Ground-state bootstrap of two planar rotors with cosine coupling

The angles φⱼ have period 2π, and nⱼ = −i ∂/∂φⱼ has no cut-off. H = 2n₁² + n₂² + V, with
  V = −2 cos φ₁ − 2 cos φ₂ − cos(φ₁ + φ₂).
Bound the ground energy E₀ on both sides.

Bounds, including derived ones, are rounded outwards (lower ones down, upper ones up). Gaps and growth factors come from the printed numbers.

The ground state is invariant under (φ₁, φ₂) → (−φ₁, −φ₂). For an angle θ, write i[H, θ] = 2κm with [θ, m] = i, and V′ = i[m, V]. The stationarity of m sin tθ is the recursion 2κt⟨m cos tθ m⟩ = ⟨V′ sin tθ⟩ − ½κt³⟨cos tθ⟩. For instance, at t = 1:
  θ = φ₁ + φ₂: κ = 3, m = (2n₁ + n₂)/3, V′ = (4 sin φ₁ + 2 sin φ₂ + 3 sin(φ₁ + φ₂))/3
    ⟨m cos θ m⟩ = (3 + 2⟨cos φ₁⟩ + 4⟨cos φ₂⟩ − 9⟨cos(φ₁ + φ₂)⟩ − 4⟨cos(2φ₁ + φ₂)⟩ − 2⟨cos(φ₁ + 2φ₂)⟩ − 3⟨cos(2φ₁ + 2φ₂)⟩)/36
  θ = φ₁: κ = 2, m = n₁, V′ = 2 sin φ₁ + sin(φ₁ + φ₂)
    ⟨m cos θ m⟩ = 0.25 − 0.25⟨cos φ₁⟩ + 0.125⟨cos φ₂⟩ − 0.25⟨cos 2φ₁⟩ − 0.125⟨cos(2φ₁ + φ₂)⟩
  θ = φ₂: κ = 1, m = n₂, V′ = 2 sin φ₂ + sin(φ₁ + φ₂)
    ⟨m cos θ m⟩ = 0.5 + 0.25⟨cos φ₁⟩ − 0.25⟨cos φ₂⟩ − 0.5⟨cos 2φ₂⟩ − 0.25⟨cos(φ₁ + 2φ₂)⟩

For a real periodic F, H is the local energy ε = (H exp F)/exp F plus a positive form in the operators ∂ⱼ − ∂ⱼF. Take
  F = 0.57 cos φ₁ + 0.91 cos φ₂ + 0.15 cos(φ₁ + φ₂)
  ∂₁F = −0.57 sin φ₁ − 0.15 sin(φ₁ + φ₂)
  ∂₂F = −0.91 sin φ₂ − 0.15 sin(φ₁ + φ₂)
  ε = −0.7727 − 0.9965 cos φ₁ − 1.261 cos φ₂ + 0.3249 cos 2φ₁ − 0.55 cos(φ₁ + φ₂) + 0.41405 cos 2φ₂ + 0.171 cos(2φ₁ + φ₂) + 0.1365 cos(φ₁ + 2φ₂) + 0.03375 cos(2φ₁ + 2φ₂)
A sum of squares proves ε ≥ −2.68, so E₀ ≥ −2.68. With more harmonics,
  F = 0.75 cos φ₁ + 1.16 cos φ₂ − 0.04 cos 2φ₁ + 0.16 cos(φ₁ + φ₂) − 0.06 cos 2φ₂ − 0.01 cos(2φ₁ + φ₂)
  ε = −1.28775 − 0.5576 cos φ₁ − 0.944 cos φ₂ + 0.2541 cos 2φ₁ − 0.49 cos(φ₁ + φ₂) + 0.0448 cos(φ₁ − φ₂) + 0.4328 cos 2φ₂ − 0.12 cos 3φ₁ + 0.15 cos(2φ₁ + φ₂) − 0.0012 cos(2φ₁ − φ₂) + 0.1856 cos(φ₁ + 2φ₂) − 0.1392 cos 3φ₂ + 0.0064 cos 4φ₁ − 0.0556 cos(3φ₁ + φ₂) + 0.0268 cos(2φ₁ + 2φ₂) − 0.0192 cos(φ₁ + 3φ₂) + 0.0072 cos 4φ₂ + 0.0032 cos(4φ₁ + φ₂) − 0.008 cos(3φ₁ + 2φ₂) + 0.0012 cos(2φ₁ + 3φ₂) + 0.00045 cos(4φ₁ + 2φ₂)
Now ε ≥ −2.54, so E₀ ≥ −2.54.

At level L, an operator O combines products of up to L of V's exponentials, and of up to L − 1 with one nⱼ. Every state has ⟨O†O⟩ ≥ 0, and the ground state is stationary and has ⟨O†[H, O]⟩ ≥ 0 too. The least and greatest ⟨H⟩ that they allow bound E₀, by exactly checked semidefinite duals. The gap is from the lower bound to the best trial energy, relative to the energy gained from V, −E₀ ≈ 2.35.

L | operators | lower, from ⟨O†O⟩ alone | lower | upper | gap | seconds
1 | 9 | −2.67 | −2.59 | none | 0.10 | 0.07
2 | 33 | −2.382 | −2.3535 | −1.71 | 0.0016 | 0.3
3 | 75 | −2.3557 | −2.349715 | −2.23 | 1.0×10⁻⁵ | 4

Trial states give E₀ ≤ −2.324 (a product state) and E₀ ≤ −2.349691 (all |nⱼ| ≤ 15). The bootstrap's upper bound can't pass about −2.317, the ground energy with n shifted by (0.5, 0.5), whose commutators are the same. With constraints left out at level 2:

restriction | lower | distance from the best trial energy grows by
no exponential multiplies an nⱼ | −2.415 | ×17
no product of two exponentials | −2.390 | ×11
no new operator uses φ₁ + φ₂ | −2.3571 | ×1.9
no new operator uses φ₁ | −2.379 | ×7.7
no new operator uses φ₂ | −2.375 | ×6.6

The constraints bound other means too. The last two columns are uncertified.

mean of | certified at level 2, with ⟨H⟩ ≤ the trial energy | an optimum of ⟨O†O⟩ ≥ 0 at level 1 | product state
cos(φ₁ + φ₂) | [0.572, 0.595] | 0.60 | 0.53
cos φ₁ | [0.670, 0.697] | 0.70 | 0.68
cos φ₂ | [0.7721, 0.7810] | 0.78 | 0.78
n₁² | [0.307, 0.344] | 0.25 | 0.32
n₁n₂ | [0.0545, 0.0613] | 0.046 | 0 within 10⁻⁴
n₂² | [0.492, 0.516] | 0.40 | 0.51

O = 0.2 sin φ₁ − sin φ₂ has zero mean, ⟨O[H, O]⟩ ≤ 0.737 and ⟨O²⟩ ≥ 0.347, so E₁ − E₀ ≤ 2.124 (diagonalization gives 1.920). Second-order perturbation theory gives −3.167, which is provably too low. The harmonic approximation min V + ½Σω, with min V ≈ −5 and ω ≈ 2.21, 3.62, gives −2.085, which is provably too high.